A spin glass with local fields on the kagome lattice, repeating every 12 sites

The infinite kagome lattice consists of the integer points (x, y) with x and y not both even, with metric R² = x² + xy + y². Spins σ = ±1 have H = −Σ J σσ′ − Σ η σ, with bonds on the pairs at R² = 1. The couplings have periods (4,0) and (0,4). A cell's sites are a (1,0), b (3,0), c (0,1), d (1,1), e (2,1), f (3,1), g (1,2), h (3,2), i (0,3), j (1,3), k (2,3), l (3,3). Two letters name a bond, which may cross into the next cell. Unless listed, J = 1 and η = 0.

Sample 1: J = −1 on ak, cd; η = −1 on j; η = 1 on a, l; η = −2 on d, k; η = 2 on f.
Sample 2: J = −1 on bi, gj, ij; η = 1 on g; η = 2 on e.
Sample 3: J = −1 on gi, gj, jk; η = −1 on c; η = −2 on g, i; η = 2 on a, k.
Sample 4: J = −1 on bf, gj; η = 1 on c; η = −2 on k.

Bound each sample's ground-state energy per cell, E₀, over all configurations of the infinite lattice.

Per cell, E = −S + 2W, where S is the sum of the strengths |J| and |η|, and W is that sum over the broken (positive) terms. A loop with a negative product of J, or a path [a…b] with a negative product of J and its two end fields, must break one of these terms. If such loops and paths are weighted so that those through each term add to at most its strength, their total weight is at most W. Those tried here repeat no letter, paths have at most 6 terms, and loops must close in the infinite lattice.

Sample 1 has S = 33. Its shortest candidates have 3 terms ([ad], [aj], [kl], acd, ajk), and the best weights give W ≥ 3. Breaking ad, aj, kl in every cell would pay for these, but gives [def] no break. Allowing up to 4, 5 terms (14, 39 candidates) gives 5, 6.
The certificate puts weight 1 on ajk, [kl], [def], [fbij]; 1/2 on acd, [ad], [achk], [dchk]. So E₀ ≥ −33 + 2·6 = −21.
Setting σ = −1 on the whole cell breaks ak, cd, a, f, l (a single letter is a field), so W = 6 and E₀ = −21. The shortest loops and paths proved 50% of W. A ground state can break terms with spare strength only at zero density, and here these are be, bl, cf, dg, eg, fh, gi, gj, hl, il.

Sample 2 has S = 27. Its shortest candidate has 3 terms (bil), and the best weights give W ≥ 1. Breaking bi in every cell would pay for it, but gives efhkjg no break. Allowing up to 5, 6, 7 terms (2, 6, 15 candidates) gives 1, 2, 3.
The certificate puts weight 1 on bil, [edajg], efhkjig. So E₀ ≥ −27 + 2·3 = −21.
Setting σ = +1 on the whole cell breaks bi, gj, ij, so W = 3 and E₀ = −21. The shortest loops and paths proved 33% of W. Strength is spare on ac, ak, be, bf, cd, cf, ch, dg, hl, kl, e.

Sample 3 has S = 33. Its shortest candidates have 3 terms ([ac], [gi], ajk), and the best weights give W ≥ 3. Breaking ac, aj, gi in every cell would pay for these, but gives [adc] no break. Allowing up to 4, 5, 6 terms (12, 28, 61 candidates) gives 5, 11/2, 6.
The certificate puts weight 1 on ajk, [ac], [gji], [adeg], [iblk], cdgilh. So E₀ ≥ −33 + 2·6 = −21.
Setting σ = −1 only on i, j breaks aj, bi, il, c, g, so W = 6 and E₀ = −21. The shortest loops and paths proved 50% of W. Strength is spare on be, bf, cf, ef, fh, hk, k.

Sample 4 has S = 27. Its shortest candidates have 3 terms (bef, gij), and the best weights give W ≥ 2. Breaking be, gi in every cell would pay for these, but gives [cak] no break. Allowing up to 4 terms (4 candidates) gives 3.
The certificate puts weight 1 on bef, gij, [chk]. So E₀ ≥ −27 + 2·3 = −21.
Setting σ = −1 on the whole cell breaks bf, gj, c, so W = 3 and E₀ = −21. The shortest loops and paths proved 67% of W. Strength is spare on ac, ad, aj, ak, bi, bl, cd, cf, de, dg, eg, fh, hl, il, jk, kl, k.

All this took 0.2 s.